Rydberg blockade on a 23-site patch of the triangular lattice, at detuning Δ = 1.5

23 atoms sit on a triangular grid of spacing 1 (dots are empty):
   1   2   3   4   5
 6   7   8   9  10  11
   .   .  12   .   .
13  14  15  16  17  18
  19  20  21  22  23
A radius of 1.3 blockades 42 pairs. No such pair may be doubly excited. In units of half the Rabi frequency, H = −Σ σˣᵢ − Δk on the allowed configurations, where k counts excited atoms and Δ = 1.5. Bound the lowest energy E₀.

Bounds, including those on Hψ/ψ, ⟨k⟩ and the cliques' levels, are rounded outwards (lower ones down, upper ones up). Widths come from the printed bounds.

Keeping the blockade only inside the cliques {1,2,7}, {3,4}, {5,10,11}, {6}, {8,9,12}, {13,19}, {14,15,20}, {16,21,22}, {17,18,23} enlarges the space, which can only lower the energy. Each clique is then a superatom whose drive grows as √size, with lowest level −(1.5 + √(2.25 + 4×3))/2 > −2.638, −(1.5 + √(2.25 + 4×2))/2 > −2.351 and −(1.5 + √(2.25 + 4×1))/2 = −2, so E₀ ≥ −6×2.638 − 2×2.351 − 2 = −22.53.

Off-diagonal elements are ≤ 0, so E₀ ≥ min Hψ/ψ for any ψ > 0 (Barta). The N(k) configurations with k excitations leave at most F(k) atoms free to be excited. Take ψ = 0.98ᵏ. Then Hψ/ψ (last column) is lowest for an excited set that leaves the most free:
k | N | such a set | its free atoms | F | −k/0.98 − 1.5k − 0.98F ≥
0 | 1 | {} | {1…23} | 23 | −22.54
1 | 23 | {6} | {2,3,4,5,8…23} | 20 | −22.13
2 | 211 | {2,6} | {4,5,9…23} | 17 | −21.71
3 | 991 | {2,6,11} | {4,9,12…23} | 14 | −21.29
4 | 2542 | {2,4,6,11} | {12…23} | 12 | −21.85
5 | 3514 | {2,4,6,11,12} | {13,14,17…23} | 9 | −21.43
6 | 2419 | {2,4,6,11,12,13} | {17,18,20,21,22,23} | 6 | −21.01
7 | 687 | {2,4,6,11,12,13,20} | {17,18,22,23} | 4 | −21.57
8 | 59 | {2,4,6,11,12,13,18,20} | {22} | 1 | −21.15
9 | 1 | {2,4,6,11,12,13,18,20,22} | {} | 0 | −22.69
So this ψ gives E₀ ≥ −22.69. From above, ψ = 0.95ᵏ weights the rows by N×0.9025ᵏ ≈ 1, 20.8, 172, 728, 1686, 2104, 1307, 335, 26.0, 0.397. The unrounded weights give ⟨k⟩ ≥ 4.735, so E₀ ≤ −(1.5 + 2/0.95)⟨k⟩ ≤ −17.07.

Now let ψ be any function of k. Barta gives E₀ ≥ −21.36 if every ratio r(k) = ψ(k+1)/ψ(k) has F(k)r(k) ≤ 21.36 − 1.5k − k/r(k−1). Rounding each down:
  r(0) = 21.36/23 → 0.9286
  r(1) = (21.36 − 1.5 − 1/0.9286)/20 → 0.9391
  r(2) = (21.36 − 3 − 2/0.9391)/17 → 0.9547
  r(3) = (21.36 − 4.5 − 3/0.9547)/14 → 0.9798
  r(4) = (21.36 − 6 − 4/0.9798)/12 → 0.9397
  r(5) = (21.36 − 7.5 − 5/0.9397)/9 → 0.9487
  r(6) = (21.36 − 9 − 6/0.9487)/6 → 1.0059
  r(7) = (21.36 − 10.5 − 7/1.0059)/4 → 0.9752
  r(8) = (21.36 − 12 − 8/0.9752)/1 → 1.1565
and finally 21.36 − 13.5 − 9/1.1565 ≈ 0.078 ≥ 0. This is a tridiagonal eigenproblem with squared off-diagonals (k+1)F(k) = 23, 40, 51, 56, 60, 54, 42, 32, 9. Rayleigh's upper bound replaces F(k) by its mean (k+1)N(k+1)/N(k), giving 23, 2²×211/23 ≈ 36.7, 3²×991/211 ≈ 42.3, 4²×2542/991 ≈ 41.0, 5²×3514/2542 ≈ 34.6, 6²×2419/3514 ≈ 24.8, 7²×687/2419 ≈ 13.9, 8²×59/687 ≈ 5.50, 9²×1/59 ≈ 1.37.

Or each excited atom brings its own factor:
atoms | neighbours | factor | true occupation ≈
6, 11, 13, 18 | 6: {1,7} | 1.25 | 0.72
1, 5, 19, 23 | 1: {2,6,7} | 0.72 | 0.03
2, 4, 20, 22 | 2: {1,3,7,8} | 1.25 | 0.64
3, 21 | 3: {2,4,8,9} | 0.64 | 0.04
7, 10, 14, 17 | 7: {1,2,6,8} | 0.64 | 0.02
12 | 12: {8,9,15,16} | 1.2 | 0.64
8, 9, 15, 16 | 8: {2,3,7,9,12} | 0.72 | 0.03
Of the 10,448 configurations, none is worse than the first of these three:
  none excited, all free: −8×0.72 − 8×1.25 − 6×0.64 − 1.2 ≥ −20.800
  {2,5,6,9,15,18,19,22} excited, none free: −12 − 4/1.25 − 4/0.72 ≥ −20.756
  {2,4,6,11,12,13,18,20,22} excited, none free: −13.5 − 8/1.25 − 1/1.2 ≥ −20.734
So E₀ ≥ −20.800, against −22.69 with one factor.

Barta's and Rayleigh's bounds, each optimized separately, with parameters counted after symmetry and widths relative to the 4.8785 that driving provably gains below −13.5:
  ψ(k), from the two tridiagonal eigenvalues (9 parameters): [−21.3583, −17.1511], 86%
  a factor per excited atom (7 parameters): [−20.7562, −18.3146], 50%
  × a function of k (15 parameters): [−20.0419, −18.3247], 35%
  × a factor per free atom (21 parameters, 0.2 s): [−18.6921, −18.3706], 6.6%
  × pair factors at distance 2 in the blockade graph (28 parameters, 0.3 s): [−18.5946, −18.3712], 4.6%
  eigenvector (all 10,448 configurations): [−18.3786, −18.3785]

Eigenvectors also give E₀ ≥ −16.8571 at Δ = 1.25 and −20.0653 at 1.75. By concavity in Δ, the ground state's ⟨k⟩ lies between 4(18.3785 − 16.8571) = 6.0856 and 4(20.0653 − 18.3785) = 6.7472.